Weighted clusters for the spin-1/2 XY model on the pendant-spin hyperhoneycomb lattice, J = (1, 1, 1), Δ = 0

Spins 1/2 sit on the infinite hyperhoneycomb lattice with one extra site hanging from every site. Its 3D cell has eight sites (A1 to A4, B1 to B4), and A2(0,1,0) is A2 shifted by (0,1,0) cells. Each cell's ten bonds form three symmetry classes:
class 1, J₁ = 1: A1–A3, A2–A4 (making dimers)
class 2, J₂ = 1: A1–A2, A1–A2(0,1,0), A3–A4(0,0,1), A3–A4(−1,0,1) (making chains)
class 3, J₃ = 1: A1–B1, A2–B3, A3–B4, A4–B2 (to the pendant sites, making dimers)
H = Σ J (SˣᵢSˣⱼ + SʸᵢSʸⱼ + Δ SᶻᵢSᶻⱼ) counts each bond once, with Δ = 0 and ħ = 1. Bound the ground-state energy per site, e.

Bounds are rounded outwards (lower ones down, upper ones up). Unless stated otherwise, gaps and percentages come from the printed numbers.

Let t₁, t₂, t₃ be the means of ⟨SˣSˣ + SʸSʸ⟩ over each class and z₁, z₂, z₃ those of ⟨SᶻSᶻ⟩ over each class. Then e = 0.25 t₁ + 0.5 t₂ + 0.5 t₃. One bond splits by its total Sᶻ, with levels −0.5, 0.5, 0. Term by term, e ≥ −(5/4) × 0.5 = −0.6250.

Any state bounds e from above. These repeat a unit along the given cell vectors, perhaps with commuting or disjoint gates on top, so that interval arithmetic can evaluate them on the infinite lattice.
optimized unit | repeated by | e ≤
eight unentangled spins | (1,0,0) (0,1,0) (0,0,1) | −0.3125 + 10⁻⁶
eight spins with 10 commuting gates exp(−iθSᶻSᶻ), one a bond, in local axes | (1,0,0) (0,1,0) (0,0,1) | −0.3471
one 16-site cluster | (1,1,0) (1,0,−1) (1,−1,0) | −0.3440
one 16-site cluster joined by three 4-site gates | (1,0,0) (0,2,0) (0,1,−1) | −0.3505

For Anderson's cluster bound, spread one cell's total couplings, 2 for t₁, 4 for t₂, 4 for t₃, 0 for z₁, 0 for z₂ and 0 for z₃, over the matching terms in a cluster, to make an operator W. Averaged over its symmetry copies, ⟨W⟩ = 8e in the ground state, so e ≥ λ/8 for its lowest eigenvalue λ. The weights can be tuned, and other terms added with weights that cancel over equivalent places, since neither changes that average. These are six of 48 clusters tried with tuned weights, each the best trade-off of bound and simplicity in its size range, except V, picked as a weaker contrast:
I, A1 with its four neighbours and one further site: A1, A3, B1, B4, A2, A2(0,1,0)
II, a class-2 bond with its six neighbours: A1, A2, B1, B3, A3, A4, A1(0,−1,0), A2(0,1,0)
III, a class-2 bond with its six neighbours and two further sites: A1, A2, B1, B3, A3, A4, A1(0,−1,0), A2(0,1,0), B2, B1(0,−1,0)
IV, a class-1 bond with its six neighbours and four further sites: A1, A3, B1, B4, A2, A2(0,1,0), A4(0,0,1), A4(−1,0,1), B3, B2(0,0,1), B3(0,1,0), B2(−1,0,1)
V, a class-1 bond with its six neighbours and four further sites: A1, A3, B1, B4, A2, A2(0,1,0), A4(0,0,1), A4(−1,0,1), A1(0,1,0), A1(0,−1,0), A3(1,0,0), A3(−1,0,0)
VI, a class-2 bond with its six neighbours and six further sites: A1, A2, B1, B3, A3, A4, A1(0,−1,0), A2(0,1,0), B2, B4, B1(0,−1,0), B3(0,1,0), A1(0,1,0), A2(0,−1,0)

The table has certified lower bounds on e, with the number of free weights in brackets. The gap is from a row's best bound to the best trial state's energy, relative to that energy's magnitude, 0.3505.
cluster | sites | bonds by class | equal weights | tuned weights | added pair terms | added four-site terms | gap | seconds
I | 6 | 1+2+2 | −0.4033 | −0.3895 (2) | −0.3887 (4) | −0.3887 (6) | 11% | 0.2
II | 8 | 2+3+2 | −0.3854 | −0.3764 (2) | −0.3744 (6) | −0.3743 (25) | 6.8% | 0.3
III | 10 | 2+3+4 | −0.3886 | −0.3703 (12) | −0.3648 (48) | not run | 4.1% | 1
IV | 12 | 1+4+6 | −0.3820 | −0.3683 (2) | −0.3647 (4) | not run | 4.1% | 1
V | 12 | 1+8+2 | −0.4182 | −0.3752 (2) | −0.3685 (4) | not run | 5.1% | 1
VI | 14 | 2+5+6 | −0.3817 | −0.3659 (8) | −0.3617 (40) | not run | 3.2% | 14
On VI, tuned weights close 51% of the gap from −0.3817 and added pair terms 13%. The 10 sites of III beat the 12 of V by 0.0037.

Number the sites of IV from 1 to 12. Each row's terms share its weight evenly.
for | terms | equal weight | mean in a ground state of that W | tuned weight
t₁ | 1–2 | 2 | −0.317 | 2
t₂ | 1–5, 1–6, 2–7, 2–8 | 4 | −0.238 | 4
t₃ | 1–3, 2–4 | 4/3 | −0.287 | 2.8
t₃ | 5–9, 6–11, 7–10, 8–12 | 8/3 | −0.408 | 1.2
z₁ | 1–2 | 0 | −0.086 | 0
z₂ | 1–5, 1–6, 2–7, 2–8 | 0 | −0.042 | 0
z₃ | 1–3, 2–4 | 0 | −0.053 | 0.3
z₃ | 5–9, 6–11, 7–10, 8–12 | 0 | −0.161 | −0.3
Equal weights let t₃ be −0.408 on 5–9 but −0.287 on the equivalent 1–3. Tuning gives these two terms the weights 0.30 and 1.4, and both means become −0.334 in a mixture of the tuned W's lowest states. For total Sᶻ = 0, 1, 2, 3, 4, W's lowest levels are −2.9464, −2.9201, −2.8377, −2.6765, −2.3916, and no other sector goes below the least of them. With these rounded weights, interval Cholesky factorization proves W ≥ −2.9465, so e ≥ −0.3684. The table's −0.3683 comes from a separate certificate, with the weights tuned to seven decimals.

That optimum still tells apart operators that the lattice makes equivalent. Added terms equalize the sets (a) and (b) in turn.
set | added terms | mean just before its turn | weight
(a) | SˣSˣ + SʸSʸ on 1–9, 1–11, 2–10, 2–12 | 0.225 | −2.1
(a) | SˣSˣ + SʸSʸ on 3–5, 3–6, 4–7, 4–8 | 0.260 | 2.1
(b) | Sᶻ₁Sᶻ₉, Sᶻ₁Sᶻ₁₁, Sᶻ₂Sᶻ₁₀, Sᶻ₂Sᶻ₁₂ | −0.009 | −1.1
(b) | Sᶻ₃Sᶻ₅, Sᶻ₃Sᶻ₆, Sᶻ₄Sᶻ₇, Sᶻ₄Sᶻ₈ | −0.004 | 1.1
The eight earlier weights are now 2, 4, 4.5, −0.5, 0, 0, −1.2, 1.2. With this rounding, W ≥ −2.9171, so e ≥ −0.3647, a gain of 0.0037. With unrounded weights, the two steps bring 88% and 12% of the gain.

The best lower bound is the table's entry for VI with added pair terms, whose certificate isn't printed. So −0.3617 ≤ e ≤ −0.3505, which is 0.0380 to 0.0492 below the unentangled state's −0.3125. Quantum Monte Carlo on 1152 sites at temperature 1/40 gives an uncertified −0.3527 ± 0.0001, 80% of the way from the lower bound to the upper.
uncertified mean | optimum of cluster VI | best trial state | difference × coefficient in e
t₁ | −0.2566 | −0.2485 | 0.0020
t₂ | −0.2566 | −0.2474 | 0.0046
t₃ | −0.3383 | −0.3294 | 0.0045
z₁ | −0.0364 | −0.0356 | 0.0000
z₂ | −0.0370 | −0.0355 | 0.0000
z₃ | −0.0930 | −0.0854 | 0.0000
The last column adds up to 0.0111, which differs from cluster VI's gap of 0.0112 owing to rounding.

Retuning cluster IV, without added terms, at other values of Δ gives these bounds, beside some of its uncertified means:
Δ | e ≥ | z₁ | z₂ | z₃
−0.6 | −0.3287 | −0.04 | −0.03 | −0.05
−0.4 | −0.3400 | −0.04 | −0.04 | −0.06
−0.2 | −0.3532 | −0.05 | −0.04 | −0.08
0.2 | −0.3853 | −0.06 | −0.05 | −0.10
0.4 | −0.4042 | −0.06 | −0.05 | −0.12
0.8 | −0.4493 | −0.08 | −0.07 | −0.15
Used as a trial state at another Δ, the original ground state has energy e + (0.25 z₁ + 0.5 z₂ + 0.5 z₃)(Δ), which can't be below that row's bound. Since e ≤ −0.3505, Δ = 0.8 gives 0.25 z₁ + 0.5 z₂ + 0.5 z₃ ≥ (−0.4493 + 0.3505)/0.8 ≥ −0.124 and Δ = −0.6 gives 0.25 z₁ + 0.5 z₂ + 0.5 z₃ ≤ (−0.3287 + 0.3505)/(−0.6) ≤ −0.036.